Choosing moments to bound the energy of a C₂₄H₁₆ hydrocarbon with five hexagons in the Hubbard model

The molecule is C₂₄H₁₆, with the SMILES C(=Cc1cc2ccc3cccc4ccc(c1)c2c34)c1ccccc1. Its 24 carbons, numbered in that order, have one π orbital each, and the 28 bonds are 1–2–…–16, 17–18, 19–20–21–22–23–24, 1–19, 3–16, 5–17, 8–18, 12–18, 15–17 and 19–24. The Hamiltonian is H = −t Σ hᵢⱼ + U Σ nᵢ↑nᵢ↓, where hᵢⱼ = Σσ (c†ᵢσ cⱼσ + h.c.) hops along a bond. Here t = 1 and U = 4, so energies are in units of t.

E₀ is the lowest energy of this finite lattice model with 24 π electrons. Which of 10 families of constraints raise a lower bound on it most cheaply?

Bounds are rounded outwards (lower ones down, upper ones up). Unless stated otherwise, gaps and percentages come from the printed numbers.

The Hückel levels are ±2.545, ±2.180, ±2.045, ±1.802, ±1.630, ±1.295, ±1.247, ±1 (three times), ±0.501 and ±0.445, so 24 free electrons close a shell below a gap of 0.890, at a total of −33.38. With the interaction, the best determinant found, which breaks spin symmetry with |n↑ − n↓| up to 0.78, gives E₀ ≤ −12.907, and a matrix-product state of bond dimension 200 gives E₀ ≤ −15.710. Their difference, 2.803, serves as the correlation energy.

A ground state makes the matrix ⟨A†B⟩ positive semidefinite for A, B in any list of operators, and has ⟨A†(Σnᵢ − 24)⟩ = 0, so the least ⟨H⟩ under these conditions is a lower bound. The first list has 1, cᵢσ, nᵢ, nᵢ↑nᵢ↓, cᵢ↑cᵢ↓, the spins Sᵢ and their adjoints. Averaging over spin rotations, particle–hole conjugation and the four permutations of the atoms that preserve H leaves 666 unknown moments, and the bound is −33.382, which up to rounding is no better than dropping the interaction. No state has the optimal moments found. They make atom 3 empty, single and double with probabilities p₀ = 0.000, p₁ = 1.000 and p₂ = 0.000, for which Cauchy–Schwarz limits √(⟨h₂₃⟩² + ⟨h₃₄⟩² + ⟨h₃,₁₆⟩²) to √(8p₁)(√p₀ + √p₂) = 0.00, yet they have √(0.859² + 1.209² + 1.209²) = 1.91.

At atom 3 the equations of motion are
  [c₃↑, H] = −c₂↑ − c₄↑ − c₁₆↑ + 4n₃↓c₃↑,
  [n₃↓c₃↑, H] = 4n₃↓c₃↑ − (n₃↓c₂↑ − S⁻₃c₂↓ + c†₂↓c₃↑c₃↓) − (n₃↓c₄↑ − S⁻₃c₄↓ + c†₄↓c₃↑c₃↓) − (n₃↓c₁₆↑ − S⁻₃c₁₆↓ + c†₁₆↓c₃↑c₃↓).
They suggest some of these 10 candidates, each taken together with adjoints, spin-rotated images and i ↔ j:
- Hubbard operators: nᵢ↓cᵢ↑ on the 24 atoms
- bond hops: c†ᵢσ cⱼσ′ on the 28 bonds
- spin-dressed electrons: Sᶻᵢcⱼ↑ + S⁻ᵢcⱼ↓ on the 28 bonds
- charge-dressed electrons: nᵢcⱼ↑ on the 28 bonds
- pair-dressed holes: c†ⱼ↓cᵢ↑cᵢ↓ on the 28 bonds
- spin-dressed Hubbard operators: Sᶻᵢ(nⱼ↓ − ½)cⱼ↑ + S⁻ᵢ(nⱼ↑ − ½)cⱼ↓ on the 28 bonds
- distant spin dressings: Sᶻᵢcₖ↑ + S⁻ᵢcₖ↓ on the 40 pairs i, k two bonds apart
- distant charge dressings: nᵢcₖ↑ on the 40 pairs i, k two bonds apart
- two-site density matrices: ρ ⪰ 0 on the 28 bonds
- stationarity conditions: ⟨[H, A†B]⟩ = 0, true of any eigenstate, for A and B of the form cᵢ↑ or nᵢ↓cᵢ↑

Each round tries every candidate left. The table gives the share of the remaining gap that it closes, and in brackets the moments that it adds. Of those that close at least 2% and a third of the round's largest share, the best per added moment is kept. A row ends when its family is kept, and too large means over 3500 moments. Nothing tried in round 5 reaches 2%, so we stop there. Figures for sets whose bounds aren't printed use unrounded values.

candidate | round 1 | round 2 | round 3 | round 4 | round 5
Hubbard operators | 86% (206) | 80% (190)
bond hops | 79% (944) | 69% (944) | 0% (944) | 10% (920) | too large
spin-dressed electrons | 0% (612) | 37% (596) | 49% (880)
charge-dressed electrons | 60% (612) | 41% (596) | 20% (880) | 3% (1456) | too large
pair-dressed holes | 46% (578) | 22% (578) | 7% (862) | 2% (1480) | too large
spin-dressed Hubbard operators | 0% (654) | 12% (638) | 26% (880) | 33% (1438)
distant spin dressings | 0% (1025) | 15% (1025) | 21% (1417) | too large | too large
distant charge dressings | 0% (1025) | 6% (1025) | 3% (1417) | too large | too large
two-site density matrices | 32% (16)
stationarity conditions | 0% (272) | 0% (272) | 0% (202) | 1% (202) | 1% (202)

round | added | moments | largest block | seconds for the kept set | E₀ ≥ | gap/correlation energy
1 | two-site density matrices | 682 | 17 | 0.7 | −27.807 | 432%
2 | Hubbard operators | 872 | 32 | 0.8 | −18.147 | 87%
3 | spin-dressed electrons | 1752 | 64 | 3.0 | −16.946 | 44%
4 | spin-dressed Hubbard operators | 3190 | 96 | 14 | −16.539 | 30%

The spin-dressed electrons work together with the two-site density matrices: they raise the bound by under 0.001 in round 1, but by 4.415 in round 2. Once the Hubbard operators are in, the gain from bond hops falls from 8.374 to under 0.001. Leaving one family out of the final set multiplies its gap by 1.24 (two-site density matrices), 6.8 (Hubbard operators), 2.2 (spin-dressed electrons) and 1.49 (spin-dressed Hubbard operators).

Here are some uncertified moments of the optima found, beside the symmetry-averaged trial state's. Some spin correlations are left out.

moment | round 1 | round 2 | round 4 | trial state
⟨n₁↑n₁↓⟩ | 0.061 | 0.085 | 0.102 | 0.101
⟨n₂↑n₂↓⟩ | 0.061 | 0.085 | 0.101 | 0.101
⟨n₃↑n₃↓⟩ | 0.044 | 0.113 | 0.126 | 0.130
⟨n₄↑n₄↓⟩ | 0.044 | 0.081 | 0.101 | 0.110
⟨n₅↑n₅↓⟩ | 0.048 | 0.112 | 0.128 | 0.134
⟨n₆↑n₆↓⟩ | 0.057 | 0.088 | 0.105 | 0.107
⟨n₇↑n₇↓⟩ | 0.057 | 0.089 | 0.105 | 0.107
⟨h₁₂⟩ | 1.307 | 1.111 | 1.189 | 1.267
⟨h₁,₁₉⟩ | 1.140 | 0.889 | 0.807 | 0.662
⟨h₂₃⟩ | 1.117 | 0.886 | 0.805 | 0.661
⟨h₃₄⟩ | 1.133 | 0.959 | 0.970 | 1.002
⟨h₄₅⟩ | 1.129 | 0.969 | 0.988 | 0.983
⟨h₅₆⟩ | 1.172 | 0.928 | 0.876 | 0.783
⟨h₅,₁₇⟩ | 1.027 | 0.875 | 0.881 | 0.910
⟨S₁·S₂⟩ | – | – | −0.451 | −0.490
⟨S₁·S₁₉⟩ | – | – | −0.228 | −0.131
⟨S₂·S₃⟩ | – | – | −0.230 | −0.130
⟨S₃·S₄⟩ | – | – | −0.308 | −0.287
⟨S₄·S₅⟩ | – | – | −0.315 | −0.274
⟨S₅·S₆⟩ | – | – | −0.254 | −0.176

With the multipliers checked in interval arithmetic, the families kept give −16.539 ≤ E₀ ≤ −15.710. For other values of U, here is the bracket with the first list and Hubbard operators, and the share of it that one more family closes. Families that would need 1800 moments or more in the original model are left out.

U | 1 | 2 | 8 | 16
E₀ ≤ | −27.681 | −22.859 | −8.812 | −4.574
E₀ ≥ | −28.069 | −23.949 | −11.774 | −6.631
spin-dressed electrons | 38% | 49% | 50% | 54%
charge-dressed electrons | 16% | 19% | 19% | 16%
pair-dressed holes | 7% | 7% | 4% | 2%
spin-dressed Hubbard operators | 15% | 19% | 43% | 56%
two-site density matrices | 0% | 0% | 0% | 0%
stationarity conditions | 0% | 0% | 0% | 0%